The 5pπ level of NeF¹⁸⁺ at R = 4 bohr

An electron in ℝ³ has H = −½Δ − 10/r_A − 9/r_B in atomic units, with A and B fixed 4 apart. In ξ = (r_A+r_B)/4 and η = (r_B−r_A)/4, 5pπ has axial angular momentum m = 1, 3 nodes in ξ and no node in η. We enclose the 5pπ eigenvalue E.

Bounds are rounded outwards (lower ones down, upper ones up). Gaps and percentages come from the printed numbers, unless stated otherwise.

At R = 0 the level is the 5p state of charge 19, at −361/50. At large R, 5pπ becomes A's n = 5 parabolic state with n₁ = 3, n₂ = 0, at −2.

With E = −(1/8)p², 2r_Ar_B(H−E) splits into
X = −∂(ξ²−1)∂ + 1/(ξ²−1) + p²(ξ²−1) − 76ξ on ξ > 1 and Y = −∂(1−η²)∂ + 1/(1−η²) + p²(1−η²) − 4η on |η| < 1.
Let α be X's fourth eigenvalue, and β Y's lowest. Both grow with p, and they cancel at the p of 5pπ. So any p and λ with α ≥ λ ≥ −β prove E ≥ −(1/8)p², and the reverse inequalities prove the reverse.

For a lower bound take p = 5.3 and λ = −15, and put ν = 76/2p = 380/53 and x = 10.6(ξ−1). Expand in Laguerre functions, f = √x e^(−x/2) Σ cₖLₖ⁽¹⁾(x), whose squared norms go as the binomials C(k+1,1). X is the diagonal 21.2(k+1) − ν(ν−1) − 76, plus D†D with D = x d/dx + x/2 − 327/53, minus 5.3/(x+21.2). D†D is a sum of squares that link neighbouring k. The last term is −1/4 plus more squares, since f²x/(x+21.2) is the minimum of (f−d)² + xd²/21.2 over a second series d with coefficients dₖ. Dropping the squares that reach k ≥ 5 can only lower X + 15. It leaves a diagonal tail ≥ 21.7 and this form, exact in the proof and rounded here:
−84.29c₀² − 126.2c₁² − 125.7c₂² − 82.75c₃² + 2.568c₄² + (5.670c₀ + 2c₁)² + 2(4.670c₁ + 3c₂)² + 3(3.670c₂ + 4c₃)² + 4(2.670c₃ + 5c₄)² + 0.25(c₀ − d₀)² + 0.5(c₁ − d₁)² + 0.75(c₂ − d₂)² + (c₃ − d₃)² + 1.25(c₄ − d₄)² + 0.02358(d₀ − d₁)² + 0.07075(d₁ − d₂)² + 0.1415(d₂ − d₃)² + 0.2358(d₃ − d₄)².
Gaussian elimination, here and below on the exact form, gives the pivots 0.274 (d₀), −52.1 (c₀), 0.592 (d₁), −76.0 (c₁), 0.954 (d₂), −56.8 (c₂), 1.36 (d₃), 28.0 (c₃), 1.44 (d₄), 1.56 (c₄). Each negative one counts an eigenvalue under λ, and with 3 negative pivots, α ≥ −15.

On series Σ (2l+1)uₗPₗ⁽¹⁾(η) of associated Legendre functions, Y − 15 has the form Σ C(l+1,2)[(2l+1)(l²+l−19)uₗ² + 4(l+2)(uₗ−uₗ₊₁)² + 28.09(l+2)(l+3)(uₗ−uₗ₊₂)²/(2l+3)]. Dropping the squares that reach l ≥ 7 leaves a tail ≥ 37 and this symmetric 6×6 band matrix:
l | diagonal | to l+1 | to l+2 | pivot
1 | 28.42 | −12 | −67.42 | 28.4
2 | 105.8 | −48 | −240.8 | 101
3 | 503.2 | −120 | −561.8 | 285
4 | 1763 | −240 | −1073 | 866
5 | 3037 | −420 | – | 1122
6 | 7772 | – | – | 4555
With no negative pivot, β ≥ 15 and E ≥ −(1/8)(5.3)² ≥ −3.512.

For an upper bound keep every square, but set the coefficients with k ≥ 5 or l ≥ 7 to zero, which can only raise α and β. At p = 5.24, λ = −15.8 and ν = 950/131, X + 15.8 gives
−84.83c₀² − 127.7c₁² − 128.7c₂² − 87.79c₃² − 4.941c₄² + (5.752c₀ + 2c₁)² + 2(4.752c₁ + 3c₂)² + 3(3.752c₂ + 4c₃)² + 4(2.752c₃ + 5c₄)² + 5(1.752c₄)² + 0.25(c₀ − d₀)² + 0.5(c₁ − d₁)² + 0.75(c₂ − d₂)² + (c₃ − d₃)² + 1.25(c₄ − d₄)² + 0.02385(d₀ − d₁)² + 0.07156(d₁ − d₂)² + 0.1431(d₂ − d₃)² + 0.2385(d₃ − d₄)² + 0.3578d₄²,
with pivots 0.274 (d₀), −51.7 (c₀), 0.593 (d₁), −75.9 (c₁), 0.956 (d₂), −57.7 (c₂), 1.36 (d₃), 25.8 (c₃), 1.80 (d₄), −6.25 (c₄), so α < −15.8. Y − 15.8 gives Σ C(l+1,2)[(2l+1)(l²+l−19.8)uₗ² + 4(l+2)(uₗ−uₗ₊₁)² + 27.4576(l+2)(l+3)(uₗ−uₗ₊₂)²/(2l+3)], which is about −78 at (u₁, u₂, u₃, u₄, u₅, u₆) = (23, 14, 7, 3, 1, 0). So β < 15.8 and E < −3.432.

Keeping N Laguerre and L Legendre terms, and tuning p, gives these bounds on E. The spreads are the distances between the two bounds on α, and on β, at the true p.
N | L | α spread | β spread | lower | upper | gap/(−E) | time
0 | 0 | – | – | −5.45 | none | – | 7 ms
5 | 2 | 0.5 | 20 | −4.30 | −3.24 | 31% | 9 ms
5 | 4 | 0.5 | 7 | −3.81 | −3.42 | 11% | 7 ms
5 | 6 | 0.5 | 0.4 | −3.492 | −3.449 | 1.2% | 8 ms
6 | 8 | 0.003 | 0.006 | −3.46398 | −3.46358 | 0.012% | 8 ms
8 | 10 | 9×10⁻⁹ | 4×10⁻⁵ | −3.4636660 | −3.4636643 | 4.9×10⁻⁵% | 9 ms
8 | 12 | 9×10⁻⁹ | 1×10⁻⁷ | −3.4636644457 | −3.4636644405 | 1.5×10⁻⁷% | 9 ms
The first row, with no squares, solves 16p + 38/p − 1444/p² = 78.25. With long cuts but one whole group of squares omitted, the bound is −4.30 without D†D (24% too low), −4.26 without p²(1−η²) (23% too low), −3.509 without 4(1−η) (1.3% too low) and −3.4663 without the differences of the dₖ (0.076% too low).

Uncertified, the eigenfunctions of X and Y for 5pπ have ⟨ξ⟩ = 1.759, ⟨ξ²⟩ = 3.518, ⟨η⟩ = 0.779 and ⟨η²⟩ = 0.632. So ⟨1/r_A⟩ = (1/2)(1.759 + 0.779)/(3.518 − 0.632) = 0.440, ⟨1/r_B⟩ = (1/2)(1.759 − 0.779)/(3.518 − 0.632) = 0.170. Their unrounded values give ⟨−½Δ⟩ = 2.46 and, by the virial theorem, dE/dR = 0.25.

Changing B's charge at R = 4, cuts that reach a gap of 0.01% before rounding give:
Z_B | p | N | L | E
0 | 4.0 | 5 | 9 | [−2.0001, −1.9999]
2.25 | 4.3 | 5 | 9 | [−2.3545, −2.3544]
4.5 | 4.7 | 6 | 9 | [−2.7165, −2.7164]
6.75 | 5.0 | 6 | 9 | [−3.0861, −3.0860]
9 | 5.3 | 6 | 9 | [−3.4638, −3.4635]